Random isotopes in a harmonic Union Jack lattice: the zero-point energy

Atoms of mass 1 on the infinite Union Jack lattice (a square lattice of A sites, with a B site in every square joined to its corners) have one displacement x each. An A site (1/2 of all) has 4 square bonds and 4 diagonal bonds, and a B site has 4 diagonal bonds. A bond costs ½K(x_i − x_j)², with K = 2 (square) and 1 (diagonal). Independently, with probability 2/3, each A atom has its mass multiplied by 1/4.
Bound the quantum ground-state energy per atom, e, with ħ = 1.

Bounds and ranges, including those in percent, are rounded outwards (lower ends down, upper ends up). Gaps and other percentages come from the printed bounds.

Let ξ = 1 or 4 be the factor on an A atom's inverse mass, so that ξ_k = ⟨ξᵏ⟩ = 3, 11, 43, 171. With D the force-constant matrix in mass-weighted coordinates, e = ½ tr √D per atom. This is 1.32811 to 1.32815 if every ξ = 1, and 2.17413 to 2.17426 if every ξ = 4. It is jointly concave in the ξ's and, as a trace norm, jointly convex in their square roots. By Jensen's inequality, the uniform crystal with ξ = 3 gives e ≤ 1.9470, and that with ξ = 25/9 = ⟨√ξ⟩² gives e ≥ 1.8914. With Φ the force constants, D has the spectrum of D′ = √Φ M⁻¹ √Φ, which is linear in the ξ's. Raising one ξ lowers D′^(−1/2), and with it the slope of e in any other, so e is also concave in the probability. Two pure domains thus give e ≥ 1/3 × 1.32811 + 2/3 × 2.17413 ≥ 1.8921.

At most μ₀ = 1 mode per atom can have ω > 0. The moments μ_k = tr Dᵏ per atom are sums over closed walks on the atoms. Staying has the weight 12/m on A and 4/m on B, and stepping along a bond −K/m. Using one A atom j times brings a factor ξ_j:
μ₁ = 2 + 6ξ₁ = 20
μ₂ = 8 + 4ξ₁ + 72ξ₂ + 8ξ₁² = 884
μ₃ = 32 + 24ξ₁ + 72ξ₂ − 24ξ₁² + 864ξ₃ + 288ξ₁ξ₂ = 47336
μ₄ = 128 + 128ξ₁ + 400ξ₂ − 108ξ₁² + 1152ξ₃ − 640ξ₁ξ₂ + 64ξ₁³ + 10368ξ₄ + 4608ξ₁ξ₃ + 2336ξ₂² + 192ξ₁²ξ₂ + 64ξ₁⁴ = 2708292

Now 2e sums ω over the modes, and μ_k sums ω²ᵏ. By Hölder's inequality, e ≤ ½√(μ₀μ₁) ≤ 2.2361 and e ≥ ½√(μ₁³/μ₂) ≥ 1.5041. Polynomials that are nonnegative for ω ≥ 0 and have no odd power beyond ω, summed over the modes, do better:
(ω − 3)²(ω − 7)²(ω² + 20ω + 121) = ω⁶ − 137ω⁴ + 9223ω² − 42000ω + 53361 ≥ 0, so 84000e ≤ 53361μ₀ + 9223μ₁ − 137μ₂ + μ₃, or e ≤ 1.9530.
ω(ω − 4)²(ω − 8)²(11ω³ + 264ω² + 2224ω + 6912) = 11ω⁸ − 1824ω⁶ + 105216ω⁴ − 3031040ω² + 7077888ω ≥ 0, so 14155776e ≥ 3031040μ₁ − 105216μ₂ + 1824μ₃ − 11μ₄, or e ≥ 1.7066.

Such polynomials with n double roots need the moments up to μ_2n, and the best roots are Gauss nodes. The moments are exact, from an expansion in the fluctuations of ξ with the listed number of terms.
n | μ_2n/μ_(2n−1) | terms | e ≥ | e ≤ | gap/upper bound | seconds from n − 1 to n
2 | 57.2 | 407 | 1.714 | 1.942 | 12% | 0.003
3 | 61.4 | 2321 | 1.822 | 1.910 | 4.6% | 0.009
4 | 64.2 | 11946 | 1.857 | 1.901 | 2.3% | 0.03
5 | 66.2 | 58020 | 1.8771 | 1.8970 | 1.0% | 0.1
6 | 67.7 | 276390 | 1.8864 | 1.8961 | 0.51% | 0.8
7 | 68.8 | 1285546 | 1.8884 | 1.8954 | 0.37% | 4
The moments haven't caught up with the lower bound from uniform crystals, and 1.8921 ≤ e ≤ 1.8954.

The random mixture lies at most 0.18% above two pure domains. At other probabilities, with n = 6 or the domains for the lower bound:
probability | μ₁ | μ₂ | e ≥ | e ≤ | excess over domains
0.1 | 9.8 | 206.72 | 1.41271 (domains) | 1.41548 | at most 0.20%
0.25 | 12.5 | 381.5 | 1.5396 (domains) | 1.5432 | at most 0.24%
0.5 | 17 | 680 | 1.7511 (domains) | 1.7553 | at most 0.24%
0.75 | 21.5 | 987.5 | 1.9626 (domains) | 1.9663 | at most 0.19%
0.9 | 24.2 | 1176.32 | 2.08952 (domains) | 2.09251 | at most 0.15%